The Neumann gap of a polyomino of 23 squares

· · A B · · ·
· · C · · · ·
· D E F · · ·
· · G H I J K
L M N O · P ·
Q R S T · U ·
· · V · · W ·

With ∂ψ/∂n = 0 on the boundary of these 23 unit squares, the continuum −∇² has λ₁ = 0. Bound λ₂. Where is its eigenfunction steepest?

Bounds are rounded outwards (lower ones down, upper ones up). Widths come from the printed bounds.

Let m be the mean of ψ on a square. Over adjacent pairs, Σ(m − m′)² ≤ ∫|∇ψ|², and the variance within the squares is at most ∫|∇ψ|²/π². Adding the variances between and within them gives 1/λ₂ ≤ 1/a + 1/π², where a is the gap of the squares' graph Laplacian.

Dropping FH, HO, QR, RS and ST leaves a tree. Join every pair of squares by its path. By Cauchy–Schwarz, 23/a is at most the largest total length of the paths through one link.

link | smaller side | sizes | each side's summed distances to it | total length
GN | LMNOQRSTV | 9, 14 | 14, 39 | 9×14 + 14×14 + 9×39 = 673
GH | HIJKPUW | 7, 16 | 18, 37 | 7×16 + 16×18 + 7×37 = 659
HI | IJKPUW | 6, 17 | 12, 53 | 6×17 + 17×12 + 6×53 = 624
IJ | JKPUW | 5, 18 | 7, 70 | 5×18 + 18×7 + 5×70 = 566
EG | ABCDEF | 6, 17 | 8, 48 | 6×17 + 17×8 + 6×48 = 526
MN | LMQR | 4, 19 | 4, 59 | 4×19 + 19×4 + 4×59 = 388
JP | PUW | 3, 20 | 3, 89 | 3×20 + 20×3 + 3×89 = 387
CE | ABC | 3, 20 | 3, 67 | 3×20 + 20×3 + 3×67 = 321
PU | UW | 2, 21 | 1, 109 | 2×21 + 21×1 + 2×109 = 281
AC | AB | 2, 21 | 1, 87 | 2×21 + 21×1 + 2×87 = 237
LM | LQ | 2, 21 | 1, 79 | 2×21 + 21×1 + 2×79 = 221
NO | OT | 2, 21 | 1, 64 | 2×21 + 21×1 + 2×64 = 191
NS | SV | 2, 21 | 1, 64 | 2×21 + 21×1 + 2×64 = 191
UW | W | 1, 22 | 0, 130 | 22 + 130 = 152
AB | B | 1, 22 | 0, 108 | 22 + 108 = 130
LQ | Q | 1, 22 | 0, 100 | 22 + 100 = 122
JK | K | 1, 22 | 0, 94 | 22 + 94 = 116
OT | T | 1, 22 | 0, 85 | 22 + 85 = 107
SV | V | 1, 22 | 0, 85 | 22 + 85 = 107
MR | R | 1, 22 | 0, 81 | 22 + 81 = 103
DE | D | 1, 22 | 0, 72 | 22 + 72 = 94
EF | F | 1, 22 | 0, 72 | 22 + 72 = 94

So a ≥ 23/673 and λ₂ ≥ 0.0340. The full Laplacian has the diagonal (2, 1, 2, 1, 4, 2, 3, 4, 2, 3, 1, 2, 3, 4, 3, 2, 2, 3, 4, 2, 2, 1, 1). With 0.077 taken off it, the pivots are 1.92, 0.403, 0.732, 0.923, 1.47, 1.24, 1.87, 1.84, 1.38, 2.20, 0.468, 1.92, 2.40, 2.37, 0.755, 0.568, 1.20, 0.562, −7.45, 5.41, 1.17, 0.782, 0.00033. Only S's is negative, so a > 0.077 and λ₂ ≥ 0.0764. From above, try a bilinear ψ with these corner values:

 ·  · −6 −7 −7  ·  ·  ·
 ·  · −6 −6 −7  ·  ·  ·
 · −5 −5 −4 −2  ·  ·  ·
 · −5 −4 −3  1  9 14 15
−8 −8 −6 −4  0 12 15 15
−8 −8 −7 −5 −5 19 19  ·
−8 −8 −7 −7 −6 23 23  ·
 ·  · −7 −7  · 24 24  ·

Summed from A to W, ∫|∇ψ|² = (4 + 4 + 16 + 4 + 12 + 82 + 28 + 102 + 622 + 124 + 4 + 0 + 16 + 30 + 94 + 204 + 0 + 6 + 16 + 16 + 96 + 0 + 6)/6 = 743/3, ∫ψ² = (1408 + 1642 + 1000 + 814 + 582 + 184 + 664 + 132 + 1396 + 5686 + 7834 + 2304 + 1900 + 1104 + 484 + 9606 + 2304 + 2028 + 1528 + 1198 + 15924 + 1764 + 19884)/36 = 40685/18 and ∫ψ = −1/4. Without its mean, ψ gives λ₂ ≤ 0.110. On triangles of diameter h, Crouzeix–Raviart elements with Liu's correction, and conforming linear ones, give these lower and upper bounds:

h | edges | lower | upper | width/upper | time
1 | 157 | 0.085 | 0.110 | 23% | 10 ms
1/2 | 590 | 0.0912 | 0.1008 | 9.5% | 20 ms
1/4 | 2284 | 0.0938 | 0.0977 | 4.0% | 50 ms
1/8 | 8984 | 0.0949 | 0.0965 | 1.7% | 0.4 s (also bounding λ₃ to λ₆)

As the last mesh also gives λ₃ ≥ 0.156, the level is simple. An accurate trial state spends these percentages of its kinetic energy in each square, uncertified:

 ·  · <1 <1  ·  ·  ·
 ·  ·  1  ·  ·  ·  ·
 · <1  1  4  ·  ·  ·
 ·  ·  2 12 37 13  1
<1  1  2  5  · 13  ·
<1 <1  1  1  ·  5  ·
 ·  · <1  ·  ·  1  ·

I, J and P take 63% of it, on 13% of the area.